Delsarte–Yudin and Cohn–Woo three-point bounds for 63 particles on the sphere S⁷ with the softened repulsion 1/(r² + 1.5)²

N = 63 classical particles lie on the unit sphere in ℝ⁸, and r is the chord between two. The energy E sums 1/(r² + 1.5)² over all 1953 pairs, and E₀ is its minimum.

Bounds are rounded outwards (lower ones down, upper ones up). The percentages that pairs and triples leave or close come from the printed bounds.

With t = x·y = 1 − r²/2, a pair has f(t) = 1/(3.5 − 2t)². The zonal polynomials of S⁷ are P₁ = t, P₂ = (8t² − 1)/7, P₃ = (10t³ − 3t)/7, P₄ = (40t⁴ − 20t² + 1)/21, P₅ = (56t⁵ − 40t³ + 5t)/21, … By the addition theorem, each structure factor S_k = 1 + (2/63) Σ_pairs P_k(t) is a sum of squares. For h = Σ c_k P_k,
E = 1984.5 c₀ − 31.5 h(1) + Σ_pairs (f − h) + 31.5 Σ_(k≥1) c_k S_k,
so E₀ ≥ 1984.5 c₀ − 31.5 h(1) if h ≤ f and c₁, c₂, … ≥ 0.

Where should h touch f? The uniform moments are ⟨t^j⟩ = 0, 1/8, 0, 3/80, 0, … If S₁ to S_m vanished, a particle's 62 partners would have Σ t^j = 63⟨t^j⟩ − 1 = −1, 55/8, −1, 109/80, −1, … up to j = m. Rule m, the Gauss or Radau quadrature for these sums, puts w partners at each root t of a polynomial. As f's derivatives are nonnegative, its Hermite interpolant there is an h ≤ f. Each has c_k ≥ 0, and proves E₀ ≥ 31.5 Σ w f. The last column is the rule's own 1 + Σ w P_(m+1)(t), which no real configuration can make negative. All entries are calculated from the unrounded t and w.
m | polynomial | t (w) | f(t) | lower bound | S_(m+1)
1 | 62t + 1 | −0.016 (62) | 0.08015 | 156.5 | −7.8
2 | (t + 1)(488t − 47) | −1 (6.36), 0.096 (55.64) | 0.03306, 0.09142 | 166.84 | −7.6
3 | 432t² + 56t − 47 | −0.401 (26.51), 0.271 (35.49) | 0.05403, 0.1143 | 172.947 | −0.92
4 | (t + 1)(470t² + 18t − 47) | −1 (0.74), −0.336 (29.19), 0.298 (32.07) | 0.03306, 0.05746, 0.1185 | 173.332 | 0.56
At m = 5, 190t³ + 280t² − t − 28 has a root outside (−1, 1). Rule 4 has S₆ = 3.2, S₇ = 0.043, S₈ = 0.96, S₉ = 0.37, S₁₀ = 2.0, and nothing negative up to k = 18, so by duality those degrees add nothing.

For an explicit h of degree 4, round the nodes to −1, −0.3, −0.3, 0.3, 0.3 (doubled where h is tangent). Calculated unrounded and shown to 6 decimals, f's divided differences are
order 0: 0.033058, 0.059488, 0.059488, 0.118906, 0.118906
order 1: 0.037758, 0.058037, 0.099029, 0.164008
order 2: 0.028971, 0.06832, 0.108298
order 3: 0.030269, 0.06663
order 4: 0.027971
h = 0.033058 + 0.037758(t + 1) + 0.028971(t + 1)(t + 0.3) + 0.030269(t + 1)(t + 0.3)² + 0.027971(t + 1)(t + 0.3)²(t − 0.3)
= 0.081476 + 0.093033t + 0.083274t² + 0.06663t³ + 0.027971t⁴
= 0.092934 + 0.113022 P₁ + 0.085102 P₂ + 0.046641 P₃ + 0.014685 P₄.
Here f − h = (t + 1)(t + 0.3)²(t − 0.3)² f⁽⁵⁾(ξ)/120 ≥ 0, h(1) = 0.352384 and E₀ ≥ 173.32.

Could real particles follow rule 4? Call its shells A, B, C. The polynomials ℓ_a = Σ ℓ_ak P_k that are 1 on shell a and 0 on the others are 0.029 + 0.0444 P₁ + 1.0154 P₂, 0.4104 − 1.6693 P₁ − 2.0796 P₂, 0.5606 + 1.6248 P₁ + 1.0642 P₂. Sums of their products would be uniform averages, so a pair in shell c, at t, would carry 63 Σ ℓ_ak ℓ_bk P_k(t)/n_k − ℓ_a(1)δ_bc − ℓ_b(1)δ_ac triangles with the other sides a and b, where n_k = 1, 8, 35 counts harmonics. The table uses the unrounded t and ℓ, and takes each triangle on one of its sides.
ab on c | Gram determinant | count
AA on A | −4 | −0.284
AB on A | −1.785 | 0.872
AC on A | −0.493 | −0.849
BB on A | −0.451 | −3.55
BC on A | −0.001 | 31.869
CC on A | −0.354 | 1.049
BB on B | 0.586 | 9.806
BC on B | 0.753 | 18.475
CC on B | 0.65 | 12.788
CC on C | 0.787 | 19.405
The count is negative for AA on A, AC on A and BB on A. The count is positive, although a negative determinant forbids the triangle, for AB on A, BC on A and CC on A.

For three distinct particles x, y, z let u = x·y, v = x·z, p = y·z − uv and q = (1 − u²)(1 − v²). The zonal polynomials of the azimuths about x become Q₀ = 1, Q₁ = p, Q₂ = (7p² − q)/6, Q₃ = (3p³ − pq)/2, Q₄ = (33p⁴ − 18p²q + q²)/16, Q₅ = (143p⁵ − 110p³q + 15pq²)/48, … Averaged over triples, M_k[i, j] = 61⟨u^i v^j Q_k⟩ + ⟨u^(i+j) (1 − u²)^k⟩ is positive semidefinite, by the same addition theorem, and the Gram determinant requires q ≥ p². A semidefinite program adds this up to total degree D, and interval arithmetic verifies its bound.
D | moments | nearest shells t (w) with w > 0.06, uncertified | lower bound | seconds
8 | 40 | −1 (0.7), −0.92 (0.1), −0.34 (29.2), 0.3 (32) | 173.347 | 0.2
10 | 66 | −1 (0.5), −0.85 (0.5), −0.33 (28), −0.12 (1.4), 0.3 (31.5) | 173.366 | 1.0
12 | 101 | …, −0.74 (0.4), −0.55 (2), −0.31 (27.3), 0.17 (1.9), 0.31 (29.8) | 173.377 | 3.6
14 | 146 | …, −0.58 (1.9), −0.32 (27.3), −0.04 (0.6), 0.16 (2.5), 0.31 (29.2) | 173.385 | 3.4
16 | 203 | −1 (0.6), −0.58 (2.1), −0.31 (27.6), 0.21 (4.3), 0.31 (27.5) | 173.386 | 12
At D = 16 the partners aren't all resolved into sharp shells. Each t is a group's mean, and the rms spread about the means is 0.02.

The best of 1000 numerical descents has, numerically, 16 kinds of site, with t from −0.991 to 0.438. Its verified energy gives 173.386 ≤ E₀ ≤ 173.494. Random positions average 182.910, so the correlation energy (the amount that the upper bound saves) is 9.416. Pairs alone leave 1.7% of the correlation energy. Triples close 9.3% of that at D = 8, 21.0% at D = 10, 27.8% at D = 12, 32.7% at D = 14 and 33.3% at D = 16, leaving 1.1%.

At D = 10 the gain over pairs (uncertified) falls to 88% without M₀, 15% without M₁, 34% without M₂ and 28% without M₃. It stays above 95% without any one of q ≥ p², M₄ and M₅. At D = 16, S₁ to S₆ are 0, 0.00036, 0, 0.045, 0.67, 2.8 in the relaxed optimum (where 0 means under 10⁻⁴) and 1.0×10⁻⁶, 0.0016, 0.0049, 0.17, 0.65, 2.7 in the trial. On the trial, the certificate's slack comes from M₃ (35%), penalized triangles (26%), M₂ (23%), M₄ (8%), M₁ (7%) and smaller terms (1%).